Raising a lower bound with T1 and T2 operators, a few at a time: one C–C π bond and one Si–C σ bond of silylacetylene with its C2–Si bond stretched to 3.30 Å

Silylacetylene (C₂H₄Si, SMILES C#C[SiH3], with its heavy atoms numbered from the left), with its C2–Si bond stretched from 1.85 to 3.30 Å. Bond lengths in Å: C1–C2 1.20. We keep 4 electrons in 4 localized RHF/def2-SVP orbitals, and freeze the other 26. Filled in the mean field: 1 = σ(C2–Si), 2 = π(C1–C2). Empty: 3 = σ*(C2–Si), 4 = π*(C1–C2).

Let a_p and b_p remove an up and a down electron from orbital p, and E_pq = a_p†a_q + b_p†b_q. Then H = Σ h_pq E_pq + ½ Σ (pq|rs) (E_pq E_rs − δ_qr E_ps) is defined by these rounded integrals, with h_pq = h_qp and (pq|rs) = (qp|rs) = (rs|pq). Any others are set to zero. That can drop small repulsion integrals. With that and the rounding, this H is only a model of the active space. Energies are in millihartree.
h11 = −1520, h22 = −1456, h33 = −916, h44 = −1153, h13 = −284, h24 = 171
(11|11) = 477, (11|22) = 332, (11|33) = 313, (11|44) = 374, (22|22) = 473, (22|33) = 204, (22|44) = 480, (33|33) = 347, (33|44) = 223, (44|44) = 517
(12|12) = 20, (13|13) = 92, (14|14) = 38, (23|23) = 5, (24|24) = 132, (34|34) = 11
(11|13) = 107, (11|24) = −102, (22|13) = 93, (22|24) = 6, (33|13) = −12, (33|24) = −50, (44|13) = 113, (44|24) = −9
(12|14) = −26, (12|23) = 9, (12|34) = −13, (13|24) = −40, (14|23) = −12, (14|34) = 20, (23|34) = −6

E₀ is the lowest energy of this finite-basis H for N↑ = 2 up and N↓ = 2 down electrons. Write u_p = a_p†a_p and d_p = b_p†b_p for the occupations. ⟨H⟩ is linear in the moments, the expectation values of normal-ordered products, which make up the reduced density matrices (RDMs). As H is real, we can take the state to be real, so that a product and its adjoint have the same moment. We also average every state over exchanging up and down, so that ⟨d1⟩ = ⟨u1⟩ and so on. Minimizing ⟨H⟩ over all values of the moments that meet a chosen set of necessary conditions is a semidefinite program, and gives a lower bound (the variational 2-RDM method, or bootstrap).

The N-representability conditions that we impose are:
- Sum rules: ⟨(N↑ − 2)X⟩ = ⟨(N↓ − 2)X⟩ = 0, where X is 1, a_p†a_q or b_p†b_q.
- The square O†O has ⟨O†O⟩ ≥ 0 for every real combination O of the operators in a chosen basis, so that their moment matrix ⟨A†B⟩ is positive semidefinite. It has a block for each way of changing N↑ and N↓, up to exchanging them: a†a (with b†b and 1), a†b, aa, ba, a†a†, a†b†, a and a†. Complete blocks give the P (pair), Q (hole pair) and G (particle–hole) conditions.

For a cubic operator O, the three-body terms cancel in the anticommutator {O†, O} = O†O + OO†, which we take as its square. So ⟨{O†, O}⟩ ≥ 0 is one more condition on the same moments (Erdahl). Cubic operators in the basis get blocks of their own, with entries ⟨{A†, B}⟩. The blocks are a†aa (with b†ba) and b†aa, which if complete give the T2 condition, and aaa and baa, which give T1. As in the T2′ condition, block a†aa can also take linear operators L′ and L″, through ⟨(O + L′)†(O + L′) + (O + L″)(O + L″)†⟩ ≥ 0.

This H is small enough to diagonalize, so we do that first. To make a trial state, we take the main kets of the exact lowest state, and optimize and round their amplitudes. This trial state, which we don't normalize, gives an upper bound. In its kets, pq creates the singlet pair a_p†b_q† + a_q†b_p†, and pp creates a_p†b_p†.
ψ = 500|11 22⟩ − 90|22 33⟩ − 80|11 44⟩ − 40|13 22⟩ − 22|12 34⟩ + 17|33 44⟩ − 13|22 44⟩ − 8|11 24⟩ + 8|13 44⟩ + 8|24 33⟩ + 7|13 24⟩
Its energy is U ≈ −3759.060, and its correlation energy, counted from its first ket, is 45. The orbitals hold 1.91, 1.94, 0.09 and 0.06 electrons. By the gap we mean U minus the lower bound, and by a gain or loss a rise or fall of the lower bound. We also use E₀ to judge our progress and decide when to stop.

We start with every linear and quadratic operator in the basis. The bound is then −3762.39.

At each step we look for single operators or small groups that would rule out the current minimizer, and shortlist them, mainly by cheap estimates that use ψ. We try each candidate by solving again, and keep the one that raises the bound most per operator. Those that we show or work through are picked afterwards: the winner, and a sample that favours large gains and violations. Choices are made before rounding, and ties or very near ties are broken arbitrarily. Gains, losses and computed bounds follow from the rounded gaps, so a very small gain or loss shows as zero. Moments, matrix entries, weights and other diagnostics are each rounded from unrounded values, so they can disagree in the last digits, or show as zero when small. Numbers are computed in floating point unless they are called proved. Proved bounds are rounded outwards, and the windows between them come from the printed numbers, as do percentages. By the minimizer we mean the optimal moments, taken near their analytic centre if they aren't unique.

In tables, O combines the new operators, and perhaps some already in the basis, so that its square has a negative average at the minimizer.

Steps 1 and 2, showing only what we keep:
step | gap | add | O | ⟨{O†, O}⟩ | in ψ | gain
1 | 3.33 | b1†a4a2, b2†a4a3, b3†a4a2, b4†a4a1 | b3†a4a2 + 0.8 b4†a4a1 − 0.3 b1†a4a2 + 0.1 b2†a4a3 | −0.0084 | 0.0034 | 0.86
2 | 2.467 | b1†a3a1, b4†a3a2 | b1†a3a1 − b4†a4a1 + 0.3 b4†a3a2 | −0.0077 | 0.00062 | 1.021

If a square averages to −v at the minimizer, forcing it up to zero should raise the bound by about kv²/2, where k is its stiffness. A new operator often gains more than that, since it allows other squares too. One extra solve gives the stiffness of every square: 1/k = gᵀ(∇²Φ)⁻¹g, where g is the gradient of that average with respect to the independent moments, and Φ = −μ Σ log det is the interior-point solver's barrier, summed over the blocks and scalar inequalities, at the central path's point with μ = gap/200.

Step 3. The gap is 1.446. We try 22 candidates, and show 10.
(a) The minimizer has ⟨u4d4⟩ = 0.0282 (0.0258 in ψ) and ⟨u1d4⟩ = 0.0245 (0.0260 in ψ). For A = b4†b1a4, B = b4†b2a3 and C = b2†b1a4,
⟨{A†, A}⟩ = ⟨u4⟩ − ⟨u1u4⟩ + ⟨u1d4⟩ − ⟨u4d4⟩ = 0.0020
⟨{A†, B}⟩ = ⟨a1†b4†b3a2⟩ = 0.0142, ⟨{B†, B}⟩ = ⟨u4⟩ − ⟨u2u4⟩ + ⟨u2d3⟩ − ⟨u3d4⟩ = 0.060
⟨{A†, C}⟩ = ⟨a2†a4⟩ − ⟨u1a2†a4⟩ − ⟨d4a2†a4⟩ = −0.008, ⟨{B†, C}⟩ = 0, ⟨{C†, C}⟩ = ⟨u2⟩ − ⟨u1u2⟩ + ⟨u1d4⟩ − ⟨u2d4⟩ = 0.06
So O = A − 0.2B + 0.1C has ⟨{O†, O}⟩ = −0.0023, against 0.00068 in ψ.
Adding b2†b1a4, b4†b2a3 and b4†b1a4 would give the enlarged matrix the lowest eigenvalue −0.0022, whose eigenvector's square has stiffness 39000, which suggests a gain of 0.094. They gain 0.097, though none of them helps alone.
(b) The minimizer has ⟨a1†b4†b2a3⟩ = −0.010 (−0.003 in ψ; coefficient −160 in ⟨H⟩) and ⟨u4d4⟩ = 0.0282 (0.0258 in ψ). For A = b4†b1a4, B = b4†b3a2 and C = b4†b2a3,
⟨{A†, A}⟩ = ⟨u4⟩ − ⟨u1u4⟩ + ⟨u1d4⟩ − ⟨u4d4⟩ = 0.0020
⟨{A†, B}⟩ = ⟨a1†b4†b2a3⟩ = −0.0100, ⟨{B†, B}⟩ = ⟨u4⟩ + ⟨u2d3⟩ − ⟨u2d4⟩ − ⟨u3u4⟩ = 0.061
⟨{A†, C}⟩ = ⟨a1†b4†b3a2⟩ = 0.0142, ⟨{B†, C}⟩ = ⟨a2†b3†b2a3⟩ = 0.000, ⟨{C†, C}⟩ = ⟨u4⟩ − ⟨u2u4⟩ + ⟨u2d3⟩ − ⟨u3d4⟩ = 0.060
So O = A + 0.2B − 0.2C has ⟨{O†, O}⟩ = −0.0028, against 0.0027 in ψ.
Adding b4†b3a2, b4†b2a3 and b4†b1a4 would give eigenvalue −0.0027 and stiffness 24000, so we expect 0.087. They gain 0.088, though none of them helps alone.
Gains from other candidates: b2†a2a1, b2†a4a1 and b3†a3a1 → 0.523; b2†a2a1, b2†a3a2 and b3†a3a1 → 0.608; b2†a4a1 → 0.121; b2†a4a1 and b4†a4a3 → 0.542; b3†a3a1 → 0.343; b4†a4a3 → 0.135; b4a3a1 and b3a3a2 → 0.148; b2a3a2 and b1a4a2 → 0.068.
We keep b3†a3a1, which takes two electrons from σ(C2–Si) and σ*(C2–Si) and puts one into σ*(C2–Si).

The dual solution is a certificate: it writes ⟨H⟩ as the bound plus nonnegative terms, such as weighted squares. A term's slack is its value in ψ, so the slacks add up to the gap and show where the bound, or ψ, falls short. In a tight certificate, an operator's square can therefore have a large weight only if the operator nearly annihilates ψ. A certificate's split into squares isn't unique, so squares that we quote in different places can come from different splits.

Step 4. The gap is 1.103. We try 22 candidates, and show 8.
Terms with most slack, taking at most one from each block: the square of a2†a4 + b2†b4 − 0.52 u1 + 1.01 + … with weight 173 has 0.36; the square of b3†a4a2 + 0.49 b1†a3a1 − 0.33 b4†a4a1 + 0.3 b4†a3a2 + … with weight 322 has 0.09.
The minimizer has ⟨a1†b4†b2a3⟩ = −0.008 (−0.003 in ψ; coefficient −160 in ⟨H⟩) and ⟨d4a1†a3⟩ = −0.0044 (−0.0025 in ψ; coefficient 452 in ⟨H⟩). For A = b4a2a1, B = b4a3a2 and C = b2a3a2,
⟨{A†, A}⟩ = 1 − ⟨u1⟩ − ⟨u2⟩ − ⟨u4⟩ + ⟨u1u2⟩ + ⟨u1d4⟩ + ⟨u2d4⟩ = 0.0005
⟨{A†, B}⟩ = ⟨a1†a3⟩ − ⟨u2a1†a3⟩ − ⟨d4a1†a3⟩ = 0.0028, ⟨{B†, B}⟩ = 1 − ⟨u2⟩ − ⟨u3⟩ − ⟨u4⟩ + ⟨u2u3⟩ + ⟨u2d4⟩ + ⟨u3d4⟩ = 0.007
⟨{A†, C}⟩ = −⟨a1†b4†b2a3⟩ = 0.008, ⟨{B†, C}⟩ = −⟨a2†a4⟩ + ⟨d2a2†a4⟩ + ⟨d3a2†a4⟩ = −0.010, ⟨{C†, C}⟩ = 1 − 2⟨u2⟩ − ⟨u3⟩ + ⟨u2u3⟩ + ⟨u2d2⟩ + ⟨u2d3⟩ = 0.06
So O = A − 0.5B − 0.2C has ⟨{O†, O}⟩ = −0.0034, against 0.00037 in ψ.
Adding b4a2a1, b2a3a2 and b4a3a2 would give eigenvalue −0.0028 and stiffness 44000, so we expect 0.17. They gain 0.219, though none of them helps alone.
Other candidates:
add | lowest eigenvector of the enlarged matrix | eigenvalue −v | eigenvector's square in ψ | k | kv²/2 | gain
b2†a2a1, b2†a3a2 | 0.7 b2†a2a1 − 0.4 b2†a3a2 + 0.4 b3†a3a1 + 0.2 b4†a3a2 + … | −0.0032 | 0.00020 | 18000 | 0.092 | 0.265
b2†a3a2 | 0.7 b3†a3a1 − 0.4 b2†a3a2 − 0.4 b4†a4a1 − 0.3 b3†a4a2 + … | −0.0011 | 0.00044 | 52000 | 0.031 | 0.064
b4†a2a1 | 0.8 b1†a4a2 − 0.6 b3†a4a2 − 0.2 b3†a3a1 + 0.04 b4†a2a1 + … | −0.00053 | 0.000062 | 270000 | 0.038 | 0.096
b4†a4a3 | 0.8 b4†a4a3 + 0.5 b1†a3a1 − 0.3 b4†a4a1 + 0.3 b3†a4a2 + … | −0.0026 | 0.00006 | 34000 | 0.11 | 0.201
b1a2a1, b3a2a1, b1a4a1 | b3a2a1 + 0.2 b1a4a1 + 0.08 b1a2a1 | −0.0012 | 0.00064 | 56000 | 0.040 | 0.042
b4a2a1, b1a4a2 | 0.9 b4a2a1 − 0.5 b1a4a2 | −0.0011 | 0.00057 | 52000 | 0.031 | 0.038
b2a4a1, b4a4a1, b2a4a3 | 0.9 b2a4a3 − 0.4 b2a4a1 + 0.2 b4a4a1 | −0.0023 | 0.00040 | 41000 | 0.11 | 0.117
We keep b4†a4a3, which takes two electrons from σ*(C2–Si) and π*(C1–C2) and puts one into π*(C1–C2). The new certificate has b4†a4a3 in the square of b4†a4a3 + 0.34 b1†a3a1 − 0.25 b4†a4a1 − 0.21 b3†a3a1 + …, with weight 140, and its cross terms with b4†a4a3 supply 69 of the coefficient 452 of ⟨d4a1†a3⟩ in ⟨H⟩.

Step 5. The gap is 0.902. We try 22 candidates.
As a check, we then solve for each operator not yet in block b†aa, with these gains: b1†a2a1 → 0.000; b1†a4a1 → 0.000; b1†a3a2 → 0.000; b1†a4a3 → 0.000; b2†a2a1 → 0.069; b2†a3a1 → 0.000; b2†a4a1 → 0.169; b2†a3a2 → 0.103; b2†a4a2 → 0.000; b3†a2a1 → 0.000; b3†a4a1 → 0.000; b3†a3a2 → 0.000; b3†a4a3 → 0.000; b4†a2a1 → 0.138; b4†a3a1 → 0.000; b4†a4a2 → 0.000.
The best of these is also the best of our candidates. We keep b2†a4a1, which takes two electrons from σ(C2–Si) and π*(C1–C2) and puts one into π(C1–C2). The new certificate has b2†a4a1 in the square of b4†a4a1 + 0.76 b3†a3a1 − 0.71 b4†a4a3 + 0.33 b2†a4a1 + …, with weight 92, and its cross terms with b2†a4a1 supply −61 of the coefficient −408 of ⟨d1a2†a4⟩ in ⟨H⟩.

Step 6. The gap is 0.733. We try 18 candidates, and show 9.
(a) The minimizer has ⟨a1†b2†b3a2⟩ = 0.0001 (0.0013 in ψ; coefficient 36 in ⟨H⟩) and ⟨u3d3⟩ = 0.0322 (0.0314 in ψ). For A = b2†a3a2, B = b3†a3a1, C = b4†a3a2 and D = b2†a4a1,
⟨{A†, A}⟩ = ⟨u2⟩ + ⟨u2u3⟩ − ⟨u2d2⟩ − ⟨u2d3⟩ = 0.0070
⟨{A†, B}⟩ = −⟨a1†b2†b3a2⟩ = −0.00013, ⟨{B†, B}⟩ = ⟨u3⟩ + ⟨u1u3⟩ − ⟨u1d3⟩ − ⟨u3d3⟩ = 0.0032
⟨{A†, C}⟩ = ⟨a2†a4⟩ − ⟨d2a2†a4⟩ − ⟨d3a2†a4⟩ = 0.0106, ⟨{B†, C}⟩ = −⟨a1†b4†b3a2⟩ = −0.0130, ⟨{C†, C}⟩ = ⟨u4⟩ + ⟨u2u3⟩ − ⟨u2d4⟩ − ⟨u3d4⟩ = 0.0602
⟨{A†, D}⟩ = ⟨a1†a4†a3a2⟩ = 0.0176, ⟨{B†, D}⟩ = −⟨a2†b3†b4a3⟩ = 0.0035, ⟨{C†, D}⟩ = 0, ⟨{D†, D}⟩ = ⟨u2⟩ + ⟨u1u4⟩ − ⟨u1d2⟩ − ⟨u2d4⟩ = 0.060
So O = A − 0.9B − 0.4C − 0.2D has ⟨{O†, O}⟩ = −0.0018, against 0.00047 in ψ.
Adding b2†a3a2 would give eigenvalue −0.0016 and stiffness 30000, so we expect 0.038. It gains 0.101.
(b) The minimizer has ⟨a1†b2†b3a2⟩ = 0.0001 (0.0013 in ψ; coefficient 36 in ⟨H⟩). For A = b2†a2a1, B = b1†a3a1 and C = b2†a4a1,
⟨{A†, A}⟩ = ⟨u2⟩ + ⟨u1u2⟩ − ⟨u1d2⟩ − ⟨u2d2⟩ = 0.0011
⟨{A†, B}⟩ = −⟨a1†b2†b3a2⟩ = −0.0001, ⟨{B†, B}⟩ = ⟨u1⟩ + ⟨u1u3⟩ − ⟨u1d1⟩ − ⟨u1d3⟩ = 0.0033
⟨{A†, C}⟩ = ⟨u1a2†a4⟩ − ⟨d2a2†a4⟩ = 0.0075, ⟨{B†, C}⟩ = −⟨a1†b4†b3a2⟩ = −0.0130, ⟨{C†, C}⟩ = ⟨u2⟩ + ⟨u1u4⟩ − ⟨u1d2⟩ − ⟨u2d4⟩ = 0.060
So O = A − 0.9B − 0.3C has ⟨{O†, O}⟩ = −0.0022, against 0.00023 in ψ.
Adding b2†a2a1 would give eigenvalue −0.0018 and stiffness 22000, so we expect 0.036. It gains 0.080.
Gains from other candidates: b1†a4a3, b3†a4a3 and b4†a3a1 → 0.020; b1†a4a3 and b4†a3a1 → 0.007; b4†a2a1 → 0.077; b1a2a1, b3a2a1 and b4a4a2 → 0.020; b1a2a1 and b4a4a2 → 0.007; b2a3a2, b1a4a2 and b2a4a3 → 0.026; b4a3a2, b3a4a2 and b2a4a3 → 0.013.
We keep b2†a3a2, which takes two electrons from π(C1–C2) and σ*(C2–Si) and puts one into π(C1–C2).

Step 7. The gap is 0.632. We try 14 candidates, and show 8.
Slack in each block or other part of the certificate, leaving out any that rounds to zero: a†a 0.41, a†b 0.02, ba 0.11, a†b† 0.03, b†aa 0.06.
Terms with most slack: the square of a1†a3 + b1†b3 − 0.81 a2†a4 − 1.09 + … with weight 92 has 0.25; the square of b4a4 + 0.17 b2a2 + 0.07 b3a3 + 0.07 b4a2 + … with weight 338 has 0.11.
(a) The minimizer has ⟨u1d4⟩ = 0.0271 (0.0260 in ψ) and ⟨d4a1†a3⟩ = −0.0034 (−0.0025 in ψ; coefficient 452 in ⟨H⟩). For A = b1†a4a2, B = b3†a4a2 and C = b4†a2a1,
⟨{A†, A}⟩ = ⟨u1⟩ − ⟨u1d2⟩ − ⟨u1d4⟩ + ⟨u2u4⟩ = 0.00076
⟨{A†, B}⟩ = ⟨a1†a3⟩ − ⟨d2a1†a3⟩ − ⟨d4a1†a3⟩ = 0.00017, ⟨{B†, B}⟩ = ⟨u3⟩ + ⟨u2u4⟩ − ⟨u2d3⟩ − ⟨u3d4⟩ = 0.0008
⟨{A†, C}⟩ = ⟨a1†b1†b4a4⟩ = −0.0291, ⟨{B†, C}⟩ = ⟨a1†b3†b4a4⟩ = 0.002, ⟨{C†, C}⟩ = ⟨u4⟩ + ⟨u1u2⟩ − ⟨u1d4⟩ − ⟨u2d4⟩ = 0.93
So O = A − 0.2B + 0.03C has ⟨{O†, O}⟩ = −0.00021, against 0.000023 in ψ.
Adding b4†a2a1 would give eigenvalue −0.00044 and stiffness 620000, so we expect 0.060. It gains 0.053.
(b) The minimizer has ⟨u1a2†a4⟩ = −0.0148 (−0.0165 in ψ; coefficient −304 in ⟨H⟩). For A = b2†a2a1, B = b2†a3a2 and C = b2†a4a1,
⟨{A†, A}⟩ = ⟨u2⟩ + ⟨u1u2⟩ − ⟨u1d2⟩ − ⟨u2d2⟩ = 0.00108
⟨{A†, B}⟩ = −⟨u2a1†a3⟩ + ⟨d2a1†a3⟩ = 0.00097, ⟨{B†, B}⟩ = ⟨u2⟩ + ⟨u2u3⟩ − ⟨u2d2⟩ − ⟨u2d3⟩ = 0.0071
⟨{A†, C}⟩ = ⟨u1a2†a4⟩ − ⟨d2a2†a4⟩ = 0.0075, ⟨{B†, C}⟩ = ⟨a1†a4†a3a2⟩ = 0.0177, ⟨{C†, C}⟩ = ⟨u2⟩ + ⟨u1u4⟩ − ⟨u1d2⟩ − ⟨u2d4⟩ = 0.0613
So O = A + 0.5B − 0.3C has ⟨{O†, O}⟩ = −0.00047, against 0.00038 in ψ.
Adding b2†a2a1 would give eigenvalue −0.00062 and stiffness 300000, so we expect 0.058. It gains 0.084.
Gains from other candidates: b1†a2a1, b3†a2a1 and b3†a4a1 → 0.009; b1†a4a3, b3†a4a1 and b3†a4a3 → 0.005; b1a2a1 and b4a4a2 → 0.002; b1a3a1 and b4a4a3 → 0.005; b3a3a2, b1a4a3 and b3a4a3 → 0.009; b2a4a2 and b4a4a2 → 0.006.
We keep b2†a2a1, which takes two electrons from σ(C2–Si) and π(C1–C2) and puts one into π(C1–C2). The new certificate has b2†a2a1 in the square of b2†a3a2 + 0.92 b2†a2a1 + 0.9 b4†a4a3 − 0.6 b4†a4a1 + …, with weight 104, and its cross terms with b2†a2a1 supply 190 of the coefficient 372 of ⟨d2a1†a3⟩ in ⟨H⟩.

Step 8. The gap is 0.548. We try 9 candidates, and show 4.
(a) The minimizer has ⟨u1d4⟩ = 0.0269 (0.0260 in ψ). For A = b1†a4a2, B = b3†a4a2 and C = b4†a2a1,
⟨{A†, A}⟩ = ⟨u1⟩ − ⟨u1d2⟩ − ⟨u1d4⟩ + ⟨u2u4⟩ = 0.000756
⟨{A†, B}⟩ = ⟨a1†a3⟩ − ⟨d2a1†a3⟩ − ⟨d4a1†a3⟩ = 0.00005, ⟨{B†, B}⟩ = ⟨u3⟩ + ⟨u2u4⟩ − ⟨u2d3⟩ − ⟨u3d4⟩ = 0.0007
⟨{A†, C}⟩ = ⟨a1†b1†b4a4⟩ = −0.0275, ⟨{B†, C}⟩ = ⟨a1†b3†b4a4⟩ = 0.002, ⟨{C†, C}⟩ = ⟨u4⟩ + ⟨u1u2⟩ − ⟨u1d4⟩ − ⟨u2d4⟩ = 0.93
So O = A − 0.1B + 0.03C has ⟨{O†, O}⟩ = −0.000072, against 0.000016 in ψ.
Adding b4†a2a1 would give eigenvalue −0.00026 and stiffness 500000, so we expect 0.017. It gains 0.026.
(b) The minimizer has ⟨u3⟩ = 0.0435 (0.0426 in ψ). For A = b1a3a1 and B = b4a4a3,
⟨{A†, A}⟩ = 1 − 2⟨u1⟩ − ⟨u3⟩ + ⟨u1u3⟩ + ⟨u1d1⟩ + ⟨u1d3⟩ = 0.000756
⟨{A†, B}⟩ = −⟨a1†b1†b4a4⟩ = 0.0275, ⟨{B†, B}⟩ = 1 − ⟨u3⟩ − 2⟨u4⟩ + ⟨u3u4⟩ + ⟨u3d4⟩ + ⟨u4d4⟩ = 0.926
So O = A − 0.03B has ⟨{O†, O}⟩ = −0.000061, against 0.000021 in ψ.
Adding b1a3a1 and b4a4a3 would give eigenvalue −0.000061 and stiffness 610000, so we expect 0.001. They gain 0.002.
(c) The minimizer has ⟨u3d3⟩ = 0.0321 (0.0314 in ψ) and ⟨u4a1†a3⟩ = −0.0025 (−0.0012 in ψ; coefficient 372 in ⟨H⟩). For A = b3†a4a3, B = b3†a4a1 and C = b1†a4a3,
⟨{A†, A}⟩ = ⟨u3⟩ + ⟨u3u4⟩ − ⟨u3d3⟩ − ⟨u3d4⟩ = 0.006791
⟨{A†, B}⟩ = ⟨u4a1†a3⟩ − ⟨d3a1†a3⟩ = −0.01802, ⟨{B†, B}⟩ = ⟨u3⟩ + ⟨u1u4⟩ − ⟨u1d3⟩ − ⟨u3d4⟩ = 0.0559
⟨{A†, C}⟩ = ⟨a1†a3⟩ − ⟨d3a1†a3⟩ − ⟨d4a1†a3⟩ = −0.07587, ⟨{B†, C}⟩ = −⟨a1†b1†b3a3⟩ = 0.1728, ⟨{C†, C}⟩ = ⟨u1⟩ − ⟨u1d3⟩ − ⟨u1d4⟩ + ⟨u3u4⟩ = 0.921
So O = A + 0.16B + 0.05C has ⟨{O†, O}⟩ = −0.000064, against 0.00033 in ψ.
Adding b1†a4a3, b3†a4a1 and b3†a4a3 would give eigenvalue −0.000067 and stiffness 350000, so we expect 0.001. They gain 0.001.
Gains from other candidates: b1a2a1, b3a2a1 and b3a3a2 → 0.001.
We keep b4†a2a1, which takes two electrons from σ(C2–Si) and π(C1–C2) and puts one into π*(C1–C2).

Step 9. The gap is 0.522. We try 10 candidates, and show 6.
add | eigenvector | −v | in ψ | k | kv²/2 | gain
a4†a3a2, d1a3, b3†b1a1, b3†b1a3, b4†b2a3 | b3†b1a3 + 0.3 b4†b2a3 + 0.08 b3†b1a1 + 0.07 d1a3 + … | −0.000077 | 0.00065 | 180000 | 0.001 | 0.001
b1†a4a3, b3†a2a1, b3†a4a1, b3†a3a2, b3†a4a3 | 0.7 b3†a4a3 − 0.6 b3†a3a2 + 0.3 b3†a4a1 + 0.04 b3†a2a1 + … | −0.0011 | 0.00002 | 150000 | 0.091 | 0.114
b1a2a1, b3a2a1, b4a3a1, b3a3a2 | 0.7 b3a2a1 − 0.7 b4a3a1 + 0.3 b3a3a2 + 0.04 b1a2a1 | −0.00080 | 0.000052 | 180000 | 0.058 | 0.076
b1a2a1, b3a2a1, b3a4a1, b3a3a2, b3a4a3 | 0.7 b3a2a1 − 0.6 b3a4a1 + 0.3 b3a3a2 + 0.04 b3a4a3 + … | −0.0011 | 0.00002 | 150000 | 0.091 | 0.114
b3a2a1, b4a3a1, b3a3a2 | 0.8 b4a3a1 − 0.5 b3a2a1 − 0.3 b3a3a2 | −0.00043 | 0.00023 | 240000 | 0.022 | 0.050
b4a3a1, b3a4a1, b3a4a3 | 0.8 b4a3a1 − 0.6 b3a4a1 + 0.05 b3a4a3 | −0.000077 | 0.000063 | 760000 | 0.002 | 0.006
We keep b1†a4a3, b3†a2a1, b3†a4a1, b3†a3a2 and b3†a4a3. To see why b3†a4a3 and b1†a4a3 go together, note that (b3†a4a3)†|13 22⟩ = (b1†a4a3)†|11 22⟩. These kets have amplitudes −40 and 500 in ψ, so they cancel in the adjoint of b3†a4a3 + 0.08 b1†a4a3. Its square averages to 0.00046 in ψ, against 0.0065 for b3†a4a3 alone. The new certificate has b1†a4a3 in the square of b3†a4a3 − 0.59 b3†a3a2 + 0.32 b3†a4a1 + 0.06 b1†a4a3 + …, with weight 107, and its cross terms with b1†a4a3 supply −12 of the coefficient −48 of ⟨d3a1†a3⟩ in ⟨H⟩.

Step 10. The gap is 0.408. We try 12 candidates, and show 7.
The minimizer has ⟨u1d4⟩ = 0.0269 (0.0260 in ψ) and ⟨a1†b1†b4a4⟩ = −0.0270 (−0.0240 in ψ; coefficient 76 in ⟨H⟩). For A = b4†a3a1, B = b3†a4a3, C = b3†a4a1 and D = b1†a4a3,
⟨{A†, A}⟩ = ⟨u4⟩ + ⟨u1u3⟩ − ⟨u1d4⟩ − ⟨u3d4⟩ = 0.00097
⟨{A†, B}⟩ = ⟨a1†b3†b4a4⟩ = 0.00183, ⟨{B†, B}⟩ = ⟨u3⟩ + ⟨u3u4⟩ − ⟨u3d3⟩ − ⟨u3d4⟩ = 0.00679
⟨{A†, C}⟩ = −⟨a3†b3†b4a4⟩ = −0.00529, ⟨{B†, C}⟩ = ⟨u4a1†a3⟩ − ⟨d3a1†a3⟩ = −0.0169, ⟨{C†, C}⟩ = ⟨u3⟩ + ⟨u1u4⟩ − ⟨u1d3⟩ − ⟨u3d4⟩ = 0.056
⟨{A†, D}⟩ = ⟨a1†b1†b4a4⟩ = −0.0270, ⟨{B†, D}⟩ = ⟨a1†a3⟩ − ⟨d3a1†a3⟩ − ⟨d4a1†a3⟩ = −0.0749, ⟨{C†, D}⟩ = −⟨a1†b1†b3a3⟩ = 0.172, ⟨{D†, D}⟩ = ⟨u1⟩ − ⟨u1d3⟩ − ⟨u1d4⟩ + ⟨u3u4⟩ = 0.921
So O = A + 0.8B + 0.1C + 0.07D has ⟨{O†, O}⟩ = −0.00021, against 0.00016 in ψ.
Adding b4†a3a1 would give eigenvalue −0.00027 and stiffness 510000, so we expect 0.019. It gains 0.023.
Gains from other candidates: b1†a2a1 → 0.023; b1†a2a1 and b1†a4a1 → 0.064; b1†a2a1 and b1†a3a2 → 0.048; b1†a4a1 → 0.019; b1†a3a2 → 0.005; b2†a3a1 → 0.004.
We keep b1†a2a1 and b1†a4a1.

Step 11. The gap is 0.344. We try 10 candidates, and show 7.
Slack by part: a†a 0.166, a†b 0.010, ba 0.044, a†b† 0.100, b†aa 0.024.
Terms with most slack: the square of a2†a4 + b2†b4 − 0.57 a1†a3 + 0.64 + … with weight 115 has 0.16; the square of a1†b2† + a2†b1† − 0.13 a1†b4† − 0.13 a4†b1† + … with weight 40 has 0.06.
(a) The minimizer has ⟨u1d4⟩ = 0.0269 (0.0260 in ψ) and ⟨a1†b1†b4a4⟩ = −0.0263 (−0.0240 in ψ; coefficient 76 in ⟨H⟩). For A = b4†a3a1, B = b3†a4a3, C = b3†a4a1 and D = b1†a4a3,
⟨{A†, A}⟩ = ⟨u4⟩ + ⟨u1u3⟩ − ⟨u1d4⟩ − ⟨u3d4⟩ = 0.00083
⟨{A†, B}⟩ = ⟨a1†b3†b4a4⟩ = 0.00181, ⟨{B†, B}⟩ = ⟨u3⟩ + ⟨u3u4⟩ − ⟨u3d3⟩ − ⟨u3d4⟩ = 0.00686
⟨{A†, C}⟩ = −⟨a3†b3†b4a4⟩ = −0.00526, ⟨{B†, C}⟩ = ⟨u4a1†a3⟩ − ⟨d3a1†a3⟩ = −0.0167, ⟨{C†, C}⟩ = ⟨u3⟩ + ⟨u1u4⟩ − ⟨u1d3⟩ − ⟨u3d4⟩ = 0.055
⟨{A†, D}⟩ = ⟨a1†b1†b4a4⟩ = −0.0263, ⟨{B†, D}⟩ = ⟨a1†a3⟩ − ⟨d3a1†a3⟩ − ⟨d4a1†a3⟩ = −0.0746, ⟨{C†, D}⟩ = −⟨a1†b1†b3a3⟩ = 0.172, ⟨{D†, D}⟩ = ⟨u1⟩ − ⟨u1d3⟩ − ⟨u1d4⟩ + ⟨u3u4⟩ = 0.921
So O = A + 0.6B + 0.1C + 0.06D has ⟨{O†, O}⟩ = −0.00018, against 0.00014 in ψ.
Adding b4†a3a1 would give eigenvalue −0.00030 and stiffness 550000, so we expect 0.025. It gains 0.029.
(b) The minimizer has ⟨u4⟩ = 0.0320 (0.0313 in ψ) and ⟨d4a2†a4⟩ = 0.0033 (0.0039 in ψ; coefficient −36 in ⟨H⟩). For A = b4a4a2, B = b2a4a2 and C = b1a2a1,
⟨{A†, A}⟩ = 1 − ⟨u2⟩ − 2⟨u4⟩ + ⟨u2u4⟩ + ⟨u2d4⟩ + ⟨u4d4⟩ = 0.000831
⟨{A†, B}⟩ = −⟨a2†a4⟩ + ⟨d2a2†a4⟩ + ⟨d4a2†a4⟩ = −0.000297, ⟨{B†, B}⟩ = 1 − 2⟨u2⟩ − ⟨u4⟩ + ⟨u2u4⟩ + ⟨u2d2⟩ + ⟨u2d4⟩ = 0.00071
⟨{A†, C}⟩ = −⟨a1†b1†b4a4⟩ = 0.0263, ⟨{B†, C}⟩ = −⟨a1†b1†b4a2⟩ = 0.0005, ⟨{C†, C}⟩ = 1 − 2⟨u1⟩ − ⟨u2⟩ + ⟨u1u2⟩ + ⟨u1d1⟩ + ⟨u1d2⟩ = 0.921
So O = A + 0.4B − 0.03C has ⟨{O†, O}⟩ = −0.000054, against 0.00011 in ψ.
Adding b1a2a1, b2a4a2 and b4a4a2 would give eigenvalue −0.000049 and stiffness 1300000, so we expect 0.002. They gain 0.002, though none of them helps alone.
Gains from other candidates: b1†a3a2 → 0.003; b1†a3a2, b2†a3a1 and b4†a3a1 → 0.054; b2†a3a1 → 0.005; b2†a4a2 → 0.003; b4†a4a2 → 0.018.
We keep b4†a3a1, which takes two electrons from σ(C2–Si) and σ*(C2–Si) and puts one into π*(C1–C2). Since b4†a3a1 takes an electron from the nearly empty σ*(C2–Si), and its adjoint takes an electron from the nearly empty π*(C1–C2), both nearly annihilate ψ, and its square averages to only 0.0006 there. The new certificate has b4†a3a1 in the square of b1†a2a1 − 0.73 b4†a3a1 + 0.66 b3†a3a2 − 0.1 b3†a2a1 + …, with weight 81, and its cross terms with b4†a3a1 supply −12 of the coefficient −24 of ⟨a2†b4†b3a3⟩ in ⟨H⟩.

Step 12. The gap is 0.315. We try 7 candidates, and show 5.
add | eigenvector | −v | in ψ | k | kv²/2 | gain
b1†a3a2 | 0.6 b1†a2a1 − 0.5 b3†a3a2 + 0.5 b3†a4a3 − 0.1 b1†a3a2 + … | −0.000018 | 0.0000035 | 2600000 | <0.001 | 0.002
b1†a3a2, b2†a4a2, b4†a4a2 | 0.7 b4†a4a2 − 0.5 b2†a4a2 + 0.3 b1†a2a1 + 0.2 b3†a4a3 + … | −0.00022 | 0.000010 | 590000 | 0.014 | 0.023
b2†a3a1 | 0.7 b2†a3a1 + 0.7 b4†a3a1 + 0.2 b1†a4a1 − 0.2 b3†a3a2 + … | −0.00018 | 0.000015 | 860000 | 0.014 | 0.021
b2†a4a2 | 0.6 b1†a2a1 − 0.5 b3†a3a2 − 0.4 b2†a4a2 + 0.4 b3†a4a3 + … | −0.000019 | 0.0000094 | 1400000 | <0.001 | 0.002
b4†a4a2 | 0.7 b4†a4a2 + 0.5 b3†a4a3 + 0.4 b1†a2a1 + 0.2 b1†a4a1 + … | −0.000087 | 0.000014 | 930000 | 0.004 | 0.007
We keep b2†a3a1, which takes two electrons from σ(C2–Si) and σ*(C2–Si) and puts one into π(C1–C2). Since b2†a3a1 puts an electron into the nearly full π(C1–C2), and its adjoint puts an electron into the nearly full σ(C2–Si), both nearly annihilate ψ, and its square averages to only 0.0006 there. The new certificate has b2†a3a1 in the square of b2†a3a1 + 0.71 b4†a3a1 + 0.62 b1†a4a1 + 0.41 b1†a2a1 + …, with weight 137, and its cross terms with b2†a3a1 supply 194 of the coefficient 684 of ⟨a2†a4⟩ in ⟨H⟩.

With 21 operators added, the bound is −3759.354 and the gap is 0.294. We stop here, after trying two more steps and undoing them, because they gain little per operator. The first one's best candidate, b1†a3a2, would gain only 0.004. Adding many operators at once and pruning them gives no better small group.

To judge what completing one block would gain, we can add up kv²/2 over the negative eigenvectors that it would have at the last minimizer:
block | lowest eigenvalue | Σ kv²/2 | gain
a†aa | −0.0022 | 0.23 | 0.225
b†aa | −0.000031 | 0.002 | 0.006
aaa | 0 | 0 | 0.000
baa | −0.000031 | 0.002 | 0.006
Completing every cubic block would leave a gap of 0.069.

To see which of the first 11 choices still matter, we take each out of the final basis in turn:
operators | gain when added | loss if removed now
b1†a4a2, b2†a4a3, b3†a4a2, b4†a4a1 | 0.86 | 0.070
b1†a3a1, b4†a3a2 | 1.021 | 0.259
b3†a3a1 | 0.343 | 0.021
b4†a4a3 | 0.201 | 0.061
b2†a4a1 | 0.169 | 0.064
b2†a3a2 | 0.101 | 0.009
b2†a2a1 | 0.084 | 0.002
b4†a2a1 | 0.026 | 0.004
b1†a4a3, b3†a2a1, b3†a4a1, b3†a3a2, b3†a4a3 | 0.114 | 0.186
b1†a2a1, b1†a4a1 | 0.064 | 0.058
b4†a3a1 | 0.029 | 0.045

Call an orbital full if it holds over 1.5 electrons in ψ, empty if under 0.5, and otherwise half-full. This is what the bound loses when a whole class of operators is taken out of the basis, leaving aside the constant and any linear operators:
takes electrons from | puts them into | operators | loss
full, full | full | 2 | 0.029
empty, full | full | 6 | 1.063
empty, empty | full | 2 | 0.108
full, full | empty | 2 | 0.036
empty, full | empty | 7 | 1.115
empty, empty | empty | 2 | 0.096

The sum-of-squares certificate for the conditions that we chose, rounded to rational numbers and verified in exact arithmetic, proves E₀ ≥ −3759.354. These are some of its main squares:
weight | operator | slack
424 | a1†b1† + 0.16 a3†b3† + 0.15 a1†b3† + 0.15 a3†b1† + … | 0.025
304 | b1†a3a1 + 0.28 b3†a3a1 − 0.28 b3†a4a2 + 0.2 b2†a4a1 + … | 0.001
205 | b2†a3a2 − 0.6 b1†a4a2 − 0.3 b2†a4a1 + 0.21 b3†a4a2 + … | 0.004
137 | b2†a3a1 + 0.71 b4†a3a1 + 0.62 b1†a4a1 + 0.41 b1†a2a1 + … | 0.003
129 | b3†a4a2 + 0.68 b4†a4a1 − 0.52 b2†a2a1 − 0.2 b1†a4a2 + … | 0.003
74 | b3†a4a3 + 0.86 b4†a3a1 − 0.84 b1†a2a1 − 0.65 b3†a3a2 + … | 0.010
Note that a1†b1†|22 33⟩ = a3†b3†|11 22⟩. These kets have amplitudes −90 and 500 in ψ, so they cancel in a1†b1† + 0.18 a3†b3†. Its square averages to 0.0010 in ψ, against 0.032 for a1†b1† alone.

With the trial state, we have proved −3759.354 ≤ E₀ ≤ −3759.059, a window of 0.295, or 0.66% of ψ's correlation energy. Our earlier diagonalization gave E₀ ≈ −3759.075, so the lower bound is off by 0.279 and the upper by 0.016.